Bose–Hubbard model on the pyrochlore lattice at fixed chemical potential: moment bootstrap

Each site of the infinite pyrochlore lattice (corner-sharing tetrahedra) holds any number of bosons, n = b†b. A site has 6 neighbours.
H = −Σ_⟨ij⟩ (b_i†b_j + h.c.) + 2 Σ n_i(n_i − 1) − (5/2) Σ n_i.
Bound e, the lowest energy per site over all particle numbers.

Bounds and proved ranges are rounded outwards (lower ends down, upper ends up). Gaps come from the rounded bounds.

For a first lower bound, dropping (b_i − b_j)†(b_i − b_j) ≥ 0 from every bond leaves 2n(n − 1) − (17/2)n on each site. For n = 0, 1, 2, … this convex function starts 0, −17/2, −13, −27/2, −10, −5/2, so e ≥ −27/2.

Trial states give the upper bounds −10.499 from a mean-field product with ⟨n⟩ = 2.37 and |⟨b⟩| = 1.49; −10.549 from a product of clusters of 4 sites.

The bootstrap works with the moments of a large periodic lattice's ground state, which stays a ground state when averaged over the space group, complex conjugation and the global phase. Let 1 be a neighbour of site 0, and average over the choices. Then
e = −(5/2)⟨n⟩ + 2⟨b†²b²⟩ − 6⟨b₀†b₁⟩.
Minimizing this under constraints that the ground state obeys gives a lower bound. For any operators O, the matrix ⟨O†O′⟩ is positive (positivity), and ⟨[H, O]⟩ = 0 (stationarity). As no O can lower the energy, the matrix G(O, O′) = ½⟨O†[H, O′] + O′†[H, O]⟩ is positive too (stability). For example,
G(b, b) = (5/2)⟨n⟩ − 4⟨b†²b²⟩ + 6⟨b₀†b₁⟩
G(b†, b†) = −5/2 + (11/2)⟨n⟩ + 4⟨b†²b²⟩ − 6⟨b₀†b₁⟩
G(n, n) = 6⟨b₀†b₁⟩
G(b², b²) = ⟨b†²b²⟩ − 8⟨b†³b³⟩ + 12⟨b₀†²b₀b₁⟩
G(b†b², b†b²) = −(3/2)⟨b†²b²⟩ − (19/2)⟨b†³b³⟩ − 4⟨b†⁴b⁴⟩ + 12⟨b₀†²b₀b₁⟩ + 6⟨b₀†³b₀²b₁⟩
G(b†², b†²) = −2 + 44⟨n⟩ + 47⟨b†²b²⟩ + 8⟨b†³b³⟩ − 24⟨b₀†b₁⟩ − 12⟨b₀†²b₀b₁⟩
G(b, b†b²) = −(3/2)⟨b†²b²⟩ − 4⟨b†³b³⟩ + 6⟨b₀†²b₀b₁⟩

The first rung is positivity for the operators 1, b₀², b₀³, and b, b† and n on site 0 and its 6 neighbours. Later rungs add stationarity and stability, which grow with the moments in use, and these groups of operators with their adjoints (not counting any that the first rung has):
hops (12 operators): b_i†b_j, n_j on bonds at site 0
far (36 operators): b within two steps
cubics (62 operators): b_i, n_i b_i, n_i b_j, b_i†b_j² on the hops' bonds
pairs (25 operators): b_i², b_i b_j there
quartics (37 operators): b_i†²b_i², b_i†²b_i b_j, n_i n_j there
integers: ⟨O†(n₀ − m)(n₀ − m − 1)O′⟩ is positive, for m = 0…3 and O of degree 2 or less
Each dual certificate is checked in interval arithmetic. Its residual is controlled by a priori bounds ⟨b†ᵏbᵏ⟩ ≤ 3.2, 6.7, 13, 28, … for k = 1, 2, …, which follow from G(bᵏ, bᵏ) ≥ 0.

Each row keeps the earlier constraints. Where there was a choice, the first column shows the gap that each candidate would leave, and the best was taken. Gaps to −10.549 are relative to the size of the best trial state's hopping energy, which is 13.4.
gap if added | added | moments | largest matrix | e ≥ | gap | seconds (other candidates excluded)
– | first rung | 9 | 8 | −13.782 | 24% | 0.02
– | stationarity and stability | 16 | 8 | −13.782 | 24% | 0.03
hops 3.8%, far 24%, cubics 5.4%, pairs 24%, quartics 18%, integers 22% | hops | 68 | 20 | −11.059 | 3.8% | 0.07
far 3.8%, cubics 2.7%, pairs 2.9%, quartics 2.5%, integers 3.8% | quartics | 179 | 57 | −10.880 | 2.5% | 0.2
far 2.4%, cubics 2.2%, pairs 2.5%, integers 2.4% | cubics | 452 | 57 | −10.844 | 2.2% | 1
far 1.5%, pairs 2.2%, integers 2.2% | far | 706 | 57 | −10.745 | 1.5% | 3
pairs 1.5%, integers 1.5% | pairs | 706 | 57 | −10.744 | 1.5% | 3
– | integers | 706 | 57 | −10.743 | 1.4% | 4
The last rung has 68 stationarity equations. Its gap is 3.0% without stability, 2.7%* without quartics, 2.4% without cubics, 2.2% without far, 2.0% without hops, 1.5% without stationarity, 1.5% without pairs and 1.5% without integers. An asterisk means that the solver stalled short of the optimum, and the entry is the best that was certified with those constraints or some of them.

Some optimal moments of the first and last rungs follow. They are uncertified, and quantities at an optimum use their unrounded values. Extremizing a moment on the last rung, with the energy held below the best trial state's, proves a range for it. A dash marks a first-rung moment that isn't in e, or a range that wasn't calculated.
moment | first rung | last rung | proved range
⟨n⟩ | 2.62 | 2.40 | 2.32 to 2.45
⟨b†²b²⟩ | 4.27 | 4.44 | 4.17 to 4.64
⟨b₀†b₁⟩ | 2.62 | 2.27 | 2.17 to 2.32
⟨n₀n₁⟩ | – | 5.620 | –
⟨b†³b³⟩ | – | 6.199 | –
At the last optimum, G(b, b†b²)² ≤ G(b, b) G(b†b², b†b²) reads 2.90² ≤ 1.86 × 11.5. The density is strictly between 2 and 3, which excludes a Mott insulator of integer filling. In all, −10.743 ≤ e ≤ −10.549. Fitted to the last rung's moments, the operator A ≈ b₀ + 0.28n₀b₀ − 0.25 Σ_j b_j + 0.013n₀ Σ_j b_j − 0.021 Σ_j n_j b_j has ⟨A†A⟩ = 0.0015 before rounding, against 2.4 for its first term alone, so its square is a nearly tight constraint.

With stationarity, stability, hops, quartics and cubics added, at other chemical potentials:
coefficient of Σ n | e ≥ | trial state's e | ⟨n⟩
−1/2 | −6.56 | −6.30 | 1.73 to 1.96
−3/2 | −8.57 | −8.30 | 2.00 to 2.22
−7/2 | −13.38 | −13.04 | 2.52 to 2.74
−9/2 | −16.17 | −15.85 | 2.78 to 3.00